Magnetization steps of spins 3/2 on a centred wheel with 5 spokes

All 6 sites have spin s = 3/2. H = Σ J Sᵢ·Sⱼ over 10 bonds:
J = 1 on 1–2, 1–5, 1–6, 2–3, 2–6, 3–4, 3–6, 4–5, 4–6, 5–6
Bound the lowest energy E(S) of each total spin. With M the total Sᶻ, which M are provably the ground state's in H − hM?

Bounds on E(S) are rounded outwards (lower ones down, upper ones up). Gaps, steps and percentages come from the printed numbers.

The polarized state has E(9) = 10×2.25 = 22.5. A magnon Σ uᵢS⁻ᵢ lowers this by ε if εuᵢ = Σⱼ J sⱼ(uᵢ − uⱼ). Here Σⱼ J sⱼ is 4.5 on {1…5} and 7.5 on {6}, which leads to ε(ε − 9)(ε² − (21/2)ε + 99/4)² = 0. The largest ε is 9. With each spin split into 2s spins 1/2, magnons are bosons whose hard cores and SᶻSᶻ repulsion (J > 0) only raise the energy, so E(9 − k) ≥ 22.5 − 9k, and ε is the saturation field. A mode with this ε has u = 1 on {1…5} and −5 on {6}.

For S = 6, split H − (545/86)M into solvable pieces, whose minima add up to a lower bound. S(A) sums the spins on the sites A, and a ⊗ b → c gives the sizes of two spins and of their sum. M′ is a piece's own M:
  (49/86) S₁·S₂ − (147/86)M′ is least at 3/2 ⊗ 3/2 → 2: (49/86)×(−3/4) − (147/86)×2 = −1323/344; likewise S₁·S₅, S₂·S₃, S₃·S₄ and S₄·S₅
  (3/86) S₆·S(1,2,3,4) − (33/172)M′ is least at 3/2 ⊗ 6 → 9/2: (3/86)×(−21/2) − (33/172)×(9/2) = −423/344; likewise S₆·S(1,2,3,5), S₆·S(1,2,4,5), S₆·S(1,3,4,5) and S₆·S(2,3,4,5)
  (37/172) S(1,2,6)² − (185/172)M′ is least at spin 3/2: (37/172)×(15/4) − (185/172)×(3/2) = −555/688; likewise S(1,5,6)², S(2,3,6)², S(3,4,6)² and S(4,5,6)²
Bonds in several pieces get their full J: 49/86 + 37/86 = 1 on 1–2; 2×37/86 + 4×3/86 = 1 on 1–6 (and bonds equivalent by symmetry). The pieces' fields total 2×147/86 + 2×185/172 + 4×33/172 = 545/86 on 1…5; 5×185/172 + 5×33/172 = 545/86 on 6. Subtract the squares' s(s+1) terms, 8325/688. The sum is −5×1323/344 − 5×423/344 − 5×555/688 − 8325/688 = −1785/43, so at M = S, E(S) ≥ −1785/43 + (545/86)S.

A moment bound minimizes ⟨H⟩ requiring only ⟨O†O⟩ ≥ 0 for spin polynomials O of a given degree (at degree 3, scalars and vectors on connected sites), and that S² acts as S(S+1) in the moments used. From degree 2 it also uses two facts about a sector's lowest state: ⟨[H, Sᵢ·Sⱼ×Sₖ]⟩ = 0, and ⟨[O, [H, O]]⟩ ≥ 0 for O = Σ c Sᵢ·Sⱼ. At S = 6 the sizes are 3 (<0.1 s), 21 (<0.1 s) and 88 (0.2 s) moments. Certified bounds on E(S), with the pieces retuned for each S:
S | multiplets | magnons ≥ | pieces ≥ | degree 1 ≥ | degree 2 ≥ | degree 3 ≥ | trial ≤
8 | 5 | 13.500 | 12.142 | 5.999 | 13.499 | 13.499 | 13.500
7 | 15 | 4.500 | 3.349 | −1.307 | 5.499 | 5.499 | 5.501
6 | 35 | −4.500 | −3.489 | −5.836 | −1.501 | −1.501 | −1.499
5 | 64 | −13.500 | −8.750 | −9.640 | −5.713 | −5.555 | −5.427
4 | 96 | −22.500 | −13.125 | −12.720 | −9.181 | −8.936 | −8.697
3 | 120 | −31.500 | −16.667 | −15.075 | −11.885 | −11.558 | −11.279
2 | 120 | −40.500 | −20.000 | −16.703 | −13.828 | −13.442 | −13.170
1 | 90 | −49.500 | −20.625 | −17.596 | −14.978 | −14.599 | −14.408
0 | 34 | −58.500 | −20.625 | −17.563 | −15.291 | −15.008 | −14.868

Relative to the spectrum's width, about 22.5 + 14.868 = 37.368, the worst gaps to the trial energies are 117% for magnons (at S = 0), 18% for pieces (at S = 2), 20% for degree 1 (at S = 8), 1.8% for degree 2 (at S = 2) and 0.75% for degree 3 (at S = 3).

M = S is lowest wherever its trial energy − hS is below the lower bound − hS′ of every other spin S′. That proves these steps below saturation:
  M = 0 between h = 0 and −14.599 + 14.868 = 0.269
  M = 1 between h = −14.408 + 15.008 = 0.6 and −13.442 + 14.408 = 0.966
  M = 2 between h = −13.17 + 14.599 = 1.429 and −11.558 + 13.17 = 1.612
  M = 3 between h = −11.279 + 13.442 = 2.163 and −8.936 + 11.279 = 2.343
  M = 4 between h = −8.697 + 11.558 = 2.861 and −5.555 + 8.697 = 3.142
  M = 5 between h = −5.427 + 8.936 = 3.509 and −1.501 + 5.427 = 3.926
  M = 6 between h = −1.499 + 5.555 = 4.056 and 5.499 + 1.499 = 6.998
  M = 7 between h = 5.501 + 1.501 = 7.002 and 13.5 − 5.501 = 7.999
  M = 8 between h = 13.5 − 5.499 = 8.001 and 22.5 − 13.5 = 9
The widest of these, at 2/3 of the full M, spans 33% of the saturation field.